Ising network of seven spins with a mode that stretches two bonds

With Pauli matrices X, Y, Z, and no cut-off on the quanta, whose energy is the unit,
H = h + a†a + gV(a + a†), g = 1,
h = X₁ + X₂ + X₃ + X₄ + X₅ + X₆ + X₇ + Z₁Z₂ + Z₂Z₃ + Z₂Z₄ + Z₂Z₅ + Z₂Z₆ + Z₂Z₇ + Z₃Z₄ + Z₃Z₅,
V = Z₂Z₅ + Z₃Z₄.
Enclose the lowest energy E.

Bounds are rounded outwards (lower ones down, upper ones up). Gaps come from the printed numbers.

h has the lowest level −8.723. With |A|² = A†A, dropping |a + gV|² leaves h − V² ≥ −11.924, where
V² = 2 + 2Z₂Z₃Z₄Z₅.
The bound ignores the commutators
C = [h, V] = −2i(Y₂Z₅ + Z₂Y₅ + Y₃Z₄ + Z₃Y₄),
D = [V, C] = −4(X₂ + X₃ + X₄ + X₅),
C†C = 16 + 8(X₂X₅ + X₃X₄) + 8(Y₂Y₃Z₄Z₅ + Y₂Z₃Y₄Z₅ + Z₂Y₃Z₄Y₅ + Z₂Z₃Y₄Y₅).

Eigenstates have ⟨[H, Va]⟩ = ⟨(C − V)a − gV²⟩ = 0. Adding cg times this and its adjoint turns the square into |a + g(1 − c)V − gcC|², and leaves h − g²[(1 + c²)V² − c(1 − c)D + c²C†C]. Its lowest level, a lower bound on E for any c, is at least −11.768 at c = 0.03, −11.708 at 0.05, −11.702 at 0.1, −11.917 at 0.15 and −12.430 at 0.2 (near the best of eleven values tried, 60 ms in all). For c = 0.1 the operator is
h − 1.01V² + 0.09D − 0.01C†C = −2.18 + X₁ + X₆ + X₇ + 0.64(X₂ + X₃ + X₄ + X₅) + Z₁Z₂ + Z₂Z₃ + Z₂Z₄ + Z₂Z₅ + Z₂Z₆ + Z₂Z₇ + Z₃Z₄ + Z₃Z₅ − 0.08(X₂X₅ + X₃X₄) − 0.08(Y₂Y₃Z₄Z₅ + Y₂Z₃Y₄Z₅ + Z₂Y₃Z₄Y₅ + Z₂Z₃Y₄Y₅) − 2.02Z₂Z₃Z₄Z₅.

The adiabatic bound works with the coordinate q = (a + a†)/2 instead. The zero-point energy of an oscillator of frequency κ gives a†a ≥ (1 − κ²)q² − (1 − κ)/2, and what is left can be minimized at each q. The lowest level of h + 2qV is concave in q, so it lies above its chords, and its slope is at most 4 in size. At q = −2.4, −2, …, 2.4 it is at least −15.213, −13.68, −12.178, −10.734, −9.429, −8.544, −8.723, −9.771, −11.116, −12.571, −14.078, −15.613, −17.165. With κ = 0.05 the worst piece is −7.938 − 3.8375q + 0.9975q² − 0.475, at q ≈ 1.924, so E ≥ −12.104. A finer and wider grid gives −12.102 at κ = 0.05, and a coherent state at q = 1.9 gives E ≤ −11.616.

Ritz gives −9.687 with 1 quantum, −10.359 with 2, −11.122 with 4, −11.586 with 8 and −11.6316428 with 16. From below, E ≥ x if every 128×128 pivot Fₙ = h + n − x − (n + 1)g²VFₙ₊₁⁻¹V is positive, where a completed square shows Fₙ ≥ n/2 for large n. With that and Ritz at 34 quanta, E is in [−11.6316487, −11.6316486] (0.8 s). Relative to the shift from h's level (≈ 2.91) the gaps are 10% (square), 2.4% (commutator) and 16% (adiabatic).

uncertified means | h | V² | D | C†C
lowest level at c = 0 | −8.34 | 3.58 | 6.59 | 17.49
at c = 0.1 | −7.92 | 3.85 | 3.38 | 19.48
Ritz state, with ⟨a†a⟩ ≈ 3.7 | −7.92 | 3.84 | 3.43 | 19.46

As g varies, with the lower bounds on the left:
g | square | commutator (c) | adiabatic (κ) | E | coherent state
0.25 | −8.891 | −8.839 (0.15) | −9.023 (0.7) | [−8.814, −8.813] | −8.787
0.5 | −9.428 | −9.256 (0.15) | −9.542 (0.3) | [−9.182, −9.181] | −9.130
0.75 | −10.413 | −10.159 (0.1) | −10.527 (0.15) | [−10.088, −10.087] | −10.057
1 | −11.924 | −11.702 (0.1) | −12.102 (0.05) | [−11.632, −11.631] | −11.616
1.5 | −16.618 | −16.469 (0.05) | −16.933 (0.05) | [−16.439, −16.438] | −16.434
2 | −23.470 | −23.376 (0.02) | −23.858 (0) | [−23.359, −23.358] | −23.357